A bulk donor with Weyl spin–orbit coupling, in a Zeeman field

In effective atomic units, H = ½p² + 0.2σ·p − 0.05σ_z − 1/r, with Pauli matrices σ. Enclose E, the lowest level with J_z = L_z + σ_z/2 = 1/2, in the 3D continuum.

Bounds, including intermediate ones, are rounded outwards (lower ones down, upper ones up), and each ε up to which W ≥ 0 is proved is rounded down. Gaps and percentages come from the printed numbers.

Without the attraction, H₀ has the lowest band ½p² − √((0.2p_x)² + (0.2p_y)² + (0.2p_z − 0.05)²). At its minimum the spin lies along the field, and the energy is E₀ = −0.2²/2 − 0.05 = −0.07.

Absorbing the coupling into a matrix gauge field costs at most (0.04 + 0.04 + 0.04)/2, so the diamagnetic inequality gives E ≥ −0.5 − 0.06 − 0.05 = −0.61. Giving 0.415p² to the attraction puts its lowest level in this sector, n = 1, at −0.5/0.83. Then the band of H₀ − 0.415p² starts at −0.2²/0.34 − 0.05 = −57/340. Together, E ≥ −0.7701. From above, the trial function e^(−λr) with nℓ, m, spin = 1s, 0, ↑ has ⟨H⟩ = 0.5λ² − λ − 0.05, and λ = 1 gives E ≤ −0.55.

To prove E ≥ ε, show that H − ε has no negative eigenvalue. For a share t of the kinetic energy, write H − ε = [t(p² + λ²)/2 − 1/r] + W. The bracket is diagonal in the Sturmians, which are Coulomb functions with the common exponent λ and ⟨1/r⟩ = 1, here times i^ℓ. Its entries are tλn − 1, with n = radial nodes + ℓ + 1, so only the first few are negative. If W ≥ 0, then W ≥ WP(PWP)⁻¹PW for any projector P (Aronszajn), and with P on a few Sturmians that leaves a finite matrix. For one function φ, with w = ⟨s, Wφ⟩ on each Sturmian s, the determinant changes sign, so that one negative eigenvalue is lifted, if ⟨φ, Wφ⟩ + Σw²/(tλn − 1) < 0. Sturmians left out of a table have w = 0.

Take t = 0.778, λ = 1.1 and ε = −0.612. Then the band of H₀ − 0.389p² starts at −0.2²/0.444 − 0.05 ≥ −0.14010. That is at least ε + tλ²/2 = −0.14131, so W ≥ 0. For the single Sturmian φ with nℓ, m, spin = 1s, 0, ↑,
  Wφ = [0.2442/r + 0.007 + 0.2σ·p − 0.05σ_z]φ.
The table has each operator's element between s and φ at λ = 1. By scaling, w is their sum with the weights 0.007/1.1 ≈ 0.0063636, 0.2 and −0.05/1.1 ≈ −0.045455, plus 0.2442 for s = φ.
s (nℓ, m, spin) | overlap | σ·p | σ_z | w | tλn − 1 | w²/(tλn − 1)
1s, 0, ↑ | 1 | 0 | 1 | 0.2051 | −0.1442 | −0.2917
2s, 0, ↑ | −√2/2 | 0 | −√2/2 | 0.02764 | 0.7116 | 0.0011
2p, 1, ↓ | 0 | −1 | 0 | −0.2000 | 0.7116 | 0.05621
2p, 0, ↑ | 0 | √2/2 | 0 | 0.1414 | 0.7116 | 0.02810
The last column and ⟨φ, Wφ⟩ = 0.2051 add up to −0.0012 < 0. That lifts the bracket's only negative entry, so E ≥ −0.612.

A mixture φ = Σ c·s does better, at t = 0.76, λ = 1.1 and ε = −0.602. Then the band of H₀ − 0.38p² starts at −0.2²/0.48 − 0.05 = −2/15. That covers ε + tλ²/2 = −0.1422. With ⟨X⟩ for ⟨s, Xφ⟩ at λ = 1.1,
  w = ⟨s, Wφ⟩ = 0.264·n·c − 0.003⟨1⟩ + 0.2⟨σ·p⟩ − 0.05⟨σ_z⟩.
s (nℓ, m, spin) | c | ⟨1⟩ | ⟨σ·p⟩ | ⟨σ_z⟩ | w | tλn − 1 | w²/(tλn − 1)
1s, 0, ↑ | 20 | 18.825 | −4.4142 | 18.825 | 3.3994 | −0.164 | −70.463
2s, 0, ↑ | −1 | −14.6747 | 0 | −14.6747 | 0.24976 | 0.672 | 0.0928
2p, 1, ↓ | 3 | 5.4545 | −20.000 | −5.4545 | −2.1596 | 0.672 | 6.9403
2p, 0, ↑ | −2 | −3.6364 | 14.142 | −3.6364 | 1.9651 | 0.672 | 5.7465
3s, 0, ↑ | 0 | 1.1134 | 2.5485 | 1.1134 | 0.45069 | 1.508 | 0.135
3p, 1, ↓ | 0 | −2.7273 | 1.4142 | 2.7273 | 0.15466 | 1.508 | 0.0159
3p, 0, ↑ | 0 | 1.8182 | −1.0000 | 1.8182 | −0.29636 | 1.508 | 0.0582
3d, 1, ↓ | 0 | 0 | −0.17157 | 0 | −0.034314 | 1.508 | 7.81e-4
3d, 0, ↑ | 0 | 0 | 0.14009 | 0 | 0.028018 | 1.508 | 5.21e-4
Here Σ cw = 57.33 and the last column sums to −57.47. Their total is negative, so E ≥ −0.602.

Now P takes all Sturmians with n ≤ N. The upper bound is Rayleigh–Ritz's in the same shells, with its own λ, and both are checked in interval arithmetic.
N | functions | λ | t | lower | upper | gap/binding | seconds, given λ
1 | 1 | 1.1 | 0.778 | −0.612 | −0.550 | 0.12 | 0.01
2 | 4 | 1.1 | 0.768 | −0.60106 | −0.60051 | 0.0010 | 0.01
3 | 9 | 1.1 | 0.768 | −0.6009432 | −0.600929 | 2.7e-5 | 0.01
5 | 25 | 1.1 | 0.76 | −0.6009406748 | −0.6009406724 | 4.5e-9 | 0.01
The binding energy obeys 0.5309406724 ≤ E₀ − E ≤ 0.5309406748, and relative gaps use its lower end. The earlier lower bounds fall short of the best upper one by 1.7% (diamagnetic inequality), 32% (shared kinetic energy), 2.1% (one-function projection) and 0.20% (mixture).

Perturbation theory from −1/2 adds −0.05 at first order, and −0.06 (ℓ = 1) at second order. Its total, −0.61000, is below the best lower bound by 1.7% of the binding energy.

At N = 3 and λ = 1.1, a small t leaves more Sturmians with tλn < 1, and a large t makes W ≥ 0 fail sooner:
t | 1/(tλ) | W ≥ 0 is proved up to ε = | lower
0.08 | 11.4 | −0.1202 | none found
0.2 | 4.55 | −0.1960 | none found
0.4 | 2.27 | −0.3254 | −0.600978
0.768 | 1.18 | −0.6009 | −0.6009432
0.88 | 1.03 | −0.7491 | −0.750

The best Ritz function's moments (uncertified), with the first trial's in brackets, are ⟨1/r⟩ ≈ 1.01 (1.00), ⟨r⟩ ≈ 1.47 (1.50), ⟨σ·p⟩ ≈ −0.488 (0) and ⟨σ_z⟩ ≈ 0.913 (1.00). The weights of ℓ = 0, 1 and 2 are 0.9248, 0.0751 and 3.4e-5.

Varying a factor on the coupling:
factor | E₀ | binding at least | at most
0.3 | −0.0518 | 0.50298 | 0.50299
0.7 | −0.0598 | 0.51574 | 0.51575
1 | −0.07 | 0.53094 | 0.53095
1.4 | −0.0892 | 0.55697 | 0.55698

The sector's lowest level of H + gσ_z is concave in g, and its slope is the mean ⟨σ_z⟩. So the chords between lower bounds at ±g and E ≤ −0.6009406724 enclose that mean.
g | lower at g | lower at −g | mean ≥ | ≤
0.01 | −0.5918368130 | −0.6100965422 | 0.9103 | 0.9156
0.002 | −0.5991155890 | −0.6027678390 | 0.9125 | 0.9136
0.0002 | −0.6007580721 | −0.6011232983 | 0.91300 | 0.91313